Temple and Schur bounds for Ni₅ as a fan of 3 triangles

All 5 sites are Ni²⁺ (s = 1). H = Σ J Sᵢ·Sⱼ over 7 bonds (model values, cm⁻¹):
J = 10 on 1–5
J = 8 on 2–5, 3–5, 4–5
J = −8 on 1–2, 3–4
J = 4 on 2–3
Bound E(S), the lowest energy of total spin S, and find the ground state's spin.

Bounds are rounded outwards (lower ones down, upper ones up), and the squared elements w and the terms of Schur's sum are rounded up. Errors and differences come from the printed numbers.

With S(…) summing spins, H is H₀ = −8 S₁·S₂ − 8 S₃·S₄ + 8 S(1,2,3,4)·S₅ plus V = 2 S₁·S₅ + 4 S₂·S₃. If S(1,2), S(3,4) and S(1,2,3,4) have spins a, b and c, H₀ has Kambe's levels ε = −4 a(a+1) − 4 b(b+1) − 4 c(c+1) + 4 S(S+1) + 24. Piece by piece,
  2 S₁·S₅ ≥ −2×1×(1 + 1) = −4
  4 S₂·S₃ ≥ −4×1×(1 + 1) = −8
So V ≥ −4 − 8 = −12.

By Weyl, a sector's nth level is at least its nth ε − 12; ρ is this bound for n = 2. Its first Kambe state has ⟨H⟩ = η ≥ E, where each bond of V adds J × projection factors × the dot product of the groups it joins. V's squared elements w to other states follow from 6j symbols, and only nonzero ones are listed. Temple gives E ≥ η − Σw/(ρ − η) if η < ρ. The Schur complement gives E ≥ L if L < ρ and Σ w/(ε − 12 − L) ≤ η − L.

S = 3, 10 multiplets: (a, b, c) = (2, 2, 4) at ε = −56, (2, 2, 3) at −24, (1, 2, 3) at −8, (2, 1, 3) at −8, …
  η = −56 + 2×(1/4)×(−5) + 4×(1/2)×(1/2)×4 = −54.5, and ρ = −36.
  To (2, 2, 3) at −24: w = 2²×27/112 < 0.9643
  To (1, 2, 3) at −8: w = 2²×27/56 < 1.929
  Temple: E ≥ −54.5 − 2.8933/18.5 ≥ −54.6564.
  Schur: L = −54.6076 works, as 0.9643/18.6076 + 1.929/34.6076 ≤ 0.05183 + 0.05574 = 0.10757 ≤ 0.1076.

S = 2, 15 multiplets: (a, b, c) = (2, 2, 3) at ε = −48, (1, 2, 3) at −32, (2, 1, 3) at −32, (2, 2, 2) at −24, …
  η = −48 + 2×(1/4)×(−4) + 0 = −50, and ρ = −44.
  To (1, 2, 3) at −32: w = (2×2 + 3×4)²×1/18 < 14.2223
  To (2, 1, 3) at −32: w = 4²×1/2 = 8
  To (2, 2, 2) at −24: w = 2²×2/5 = 1.6
  To (1, 2, 2) at −8: w = 2²×14/45 < 1.24445
  Temple: E ≥ −50 − 25.06675/6 ≥ −54.1778.
  Schur: L = −52.6909 works, as 14.2223/8.6909 + 8/8.6909 + 1.6/16.6909 + 1.24445/32.6909 ≤ 1.6364589 + 0.9205031 + 0.0958607 + 0.0380672 = 2.6908899 ≤ 2.6909.

S = 1, 15 multiplets: (a, b, c) = (2, 2, 2) at ε = −40, (2, 2, 1) at −24, (1, 2, 2) at −24, (2, 1, 2) at −24, …
  η = −40 + 2×(1/4)×(−3) + 4×(1/2)×(1/2)×(−3) = −44.5, and ρ = −36.
  To (2, 2, 1) at −24: w = 2²×7/16 = 1.75
  To (1, 2, 2) at −24: w = (2 + 4)²×7/16 = 15.75
  To (2, 1, 2) at −24: w = 4²×7/16 = 7
  To (1, 2, 1) at −8: w = 2²×7/48 < 0.58334
  To (1, 1, 2) at −8: w = 4²×7/48 < 2.3334
  Temple: E ≥ −44.5 − 27.41674/8.5 ≥ −47.7255.
  Schur: L = −46.8638 works, as 1.75/10.8638 + 15.75/10.8638 + 7/10.8638 + 0.58334/26.8638 + 2.3334/26.8638 ≤ 0.161086 + 1.449769 + 0.644342 + 0.021715 + 0.086861 = 2.363773 ≤ 2.3638.

Diagonalization certifies −54.566858 ≤ E(3) ≤ −54.566857. Errors from that upper end, relative to η − E ≈ −54.5 + 54.566857 = 0.066857, with Schur and Ritz keeping the lowest Kambe states exactly:
  Weyl: ≥ −68 (20092%)
  Temple: ≥ −54.6564 (134%)
  1 state: ≥ −54.6076 (61%), ≤ −54.5 (100%)
  2 states: ≥ −54.5808 (21%), ≤ −54.5321 (52%)
  4 states: ≥ −54.566887 (0.045%), ≤ −54.56674 (0.18%)
  5 states: ≥ −54.566879 (0.033%), ≤ −54.566769 (0.13%)
Second-order perturbation theory, −54.5 − 0.9643/32 − 1.929/48 ≈ −54.5703, is too low by 5.1% of η − E.

For other spins Weyl gives E(0) ≥ −44 from (2, 2, 1), E(4) ≥ −36 from (2, 2, 4), E(5) ≥ 4 from (2, 2, 4). So S = 3 is lowest, by between −52.6909 + 54.566857 = 1.875957 and −50 + 54.566858 = 4.566858 cm⁻¹.